Contact forces on a line: energy bounds for AABB and AAABB with masses 4 : 1

Particles on a continuous line, at zero total momentum, have H = Σpᵢ²/2mᵢ − Σgᵢⱼ δ(xᵢ − xⱼ), with ħ = 1, masses m_A = 4 and m_B = 1, and couplings g_AA = 3, g_AB = 2 and g_BB = 2. Like particles are bosons. Bound the bottom E of the spectrum of AABB and AAABB, and test its stability.

Bounds given as decimals are rounded outwards (lower ones down, upper ones up), and decimal values of ε down. Percentages come from the printed numbers.

Pairs. If the kinetic energy is shared out as Σaᵢⱼpᵢⱼ², with pᵢⱼ conjugate to xᵢ − xⱼ, each attractive pair contributes at least −g²/4a. With μ the reduced mass, the naive a = 1/[2μ(N − 1)], for N particles, drops the pairs' overall motion, and Hall and Post's a = (mᵢ + mⱼ)/(2μΣm) does not. Their optimized version also mixes spectators' momenta into each pᵢⱼ (particles are numbered alphabetically). Percentages are gaps to the best upper bound, relative to its size.
For AABB, the attractive pairs AA, AB and BB get a = (1/12, 5/24, 1/3) and E ≥ −27 + 4 × (−24/5) − 3 = −246/5 (103%), or a = (1/5, 5/16, 1/5) and E ≥ −45/4 + 4 × (−16/5) − 5 = −581/20 (20%). With p₁₂ = (p₁ − p₂)/2, p₁₃ = (p₁ − p₃)/2 + (7/20)p₂ + (11/40)p₄ and p₃₄ = (p₃ − p₄)/2, the shares can be a = (0.22566, 0.27041, 0.35032), rounded down, and E ≥ −27.62 (14%).
For AAABB, the attractive pairs AA, AB and BB get a = (1/16, 5/32, 1/4) and E ≥ 3 × (−36) + 6 × (−32/5) − 4 = −752/5 (128%), or a = (1/7, 25/112, 1/7) and E ≥ 3 × (−63/4) + 6 × (−112/25) − 7 ≥ −81.13 (23%). With p₁₂ = (p₁ − p₂)/2, p₁₄ = (p₁ − p₄)/2 + (5/14)(p₂ + p₃) + (13/42)p₅ and p₄₅ = (p₄ − p₅)/2, the shares can be a = (0.15608, 0.19444, 0.23544), rounded down, and E ≥ −78.36 (19%).

Orderings. Cut space into the orderings of the particles, and split each contact's g into shares y and y′ for the two orderings that meet there. In one ordering, give the particles numbers u that step up by y from left to right. Completing the squares |∂ᵢΨ + 2mᵢuᵢΨ|², with Σmu shifted to 0, absorbs those shares and leaves the energy ε = −2[Σmu² − (Σmu)²/Σm], so E ≥ min ε. One choice is y = g/2. Another is Barta's, 2mᵢuᵢ = −∂ᵢ ln ψ for ψ = exp(−Σκᵢⱼ|xᵢ − xⱼ|) with κ = μg, and then ε is ψ's local energy. Mirror images are counted together.
For AABB, κ = 6 (AA), 8/5 (AB) and 1 (BB).
ordering | ε for y = g/2 | 2mu from ψ | its ε
AABB | −131/5 | −46/5, 14/5, 11/5, 21/5 | −114/5
ABAB | −116/5 | −46/5, −1, 6, 21/5 | −122/5
ABBA | −37 | −46/5, −1, 1, 46/5 | −554/25
BAAB | −85/4 | −21/5, −6, 6, 21/5 | −666/25
Halving is limited by ABBA, where u = (0, 1, 2, 3) and E ≥ −2[41 − 15²/10] = −37 (52%). Barta's choice is limited by BAAB, and gives E ≥ −666/25 (9.7%).
For AAABB, κ = 6 (AA), 8/5 (AB) and 1 (BB).
ordering | ε for y = g/2 | 2mu from ψ | its ε
AAABB | −475/7 | −76/5, −16/5, 44/5, 19/5, 29/5 | −1597/25
AABAB | −454/7 | −76/5, −16/5, 3/5, 12, 29/5 | −1629/25
AABBA | −619/7 | −76/5, −16/5, 3/5, 13/5, 76/5 | −313/5
ABAAB | −1805/28 | −76/5, −13/5, 0, 12, 29/5 | −1677/25
ABABA | −68 | −76/5, −13/5, 0, 13/5, 76/5 | −1613/25
BAAAB | −61 | −29/5, −12, 0, 12, 29/5 | −1741/25
Halving is limited by AABBA, where u = (0, 3/2, 5/2, 7/2, 9/2) and E ≥ −2[217/2 − 30²/14] = −619/7 (34%). Barta's choice is limited by BAAAB, and gives E ≥ −1741/25 (5.5%).

Best shares. Maximizing min ε, with y + y′ ≥ g at each contact, is a convex problem, whose solution is rounded here. The last column compares its multipliers with the orderings' probabilities in the best one-term trial state shown below, each rounded so that they add up to 1. For AABB:
ordering | y | ε | probability
AABB | 1.5, 0.864, 1 | −24.31 | 0.383 / 0.395
ABAB | 0.794, 1.136, 1.293 | −24.29 | 0.256 / 0.257
ABBA | 0.707, 1, 0.707 | −24.31 | 0.054 / 0.057
BAAB | 1.206, 1.5, 1.206 | −24.31 | 0.307 / 0.291
So E ≥ −24.31, and with six decimals in y, E ≥ −24.298 (0.095%, 0.05 s).
For AAABB:
ordering | y | ε | probability
AAABB | 1.5, 1.5, 0.909, 1 | −66.02 | 0.304 / 0.318
AABAB | 1.5, 0.842, 1.091, 1.353 | −66.00 | 0.170 / 0.172
AABBA | 1.5, 0.752, 1, 0.647 | −66.00 | 0.062 / 0.065
ABAAB | 0.761, 1.158, 1.5, 1.315 | −66.00 | 0.180 / 0.178
ABABA | 0.685, 1.248, 1.248, 0.685 | −66.02 | 0.032 / 0.034
BAAAB | 1.239, 1.5, 1.5, 1.239 | −66.01 | 0.252 / 0.233
So E ≥ −66.02, and with six decimals in y, E ≥ −66.005 (0.036%, 0.03 s).

Upper bounds. The state exp(−Σ c × gap between neighbours) is continuous if each rate c depends only on the two groups that the gap separates, and an ordering then has weight Π1/c, as does its mirror image.
For AABB, ψ has c = 46/5 (A|ABB), 21/5 (B|AAB), 32/5 (AA|BB) and 51/5 (AB|AB), and the weighted mean of its ε gives E ≤ −24.24. Rates (9.3, 4.1, 6.5, 10) give −24.260, and a sum of six such terms gives −24.275 (0.9 s).
For AAABB, ψ has c = 76/5 (A|AABB), 29/5 (B|AAAB), 92/5 (AA|ABB), 89/5 (AB|AAB) and 48/5 (BB|AAA), and the weighted mean of its ε gives E ≤ −65.94. A sum of six such terms gives −65.981 (0.3 s).

Result. The same method bounds the fragments, whose energies are the break-up thresholds. For AABB, −24.298 ≤ E ≤ −24.275. The thresholds obey E(AAB) ≥ −14.705, E(BB) + E(AA) ≥ −10.000, E(ABB) ≥ −5.614 and E(AB) + E(AB) ≥ −3.200, so AABB is stable by at least 9.5. For AAABB, −66.005 ≤ E ≤ −65.981. The thresholds obey E(AAAB) ≥ −48.314, E(AAA) + E(BB) ≥ −37.000, E(AABB) ≥ −24.298 and E(AAB) + E(AB) ≥ −16.305, and the rest are no lower than the last, so AAABB is stable by at least 17.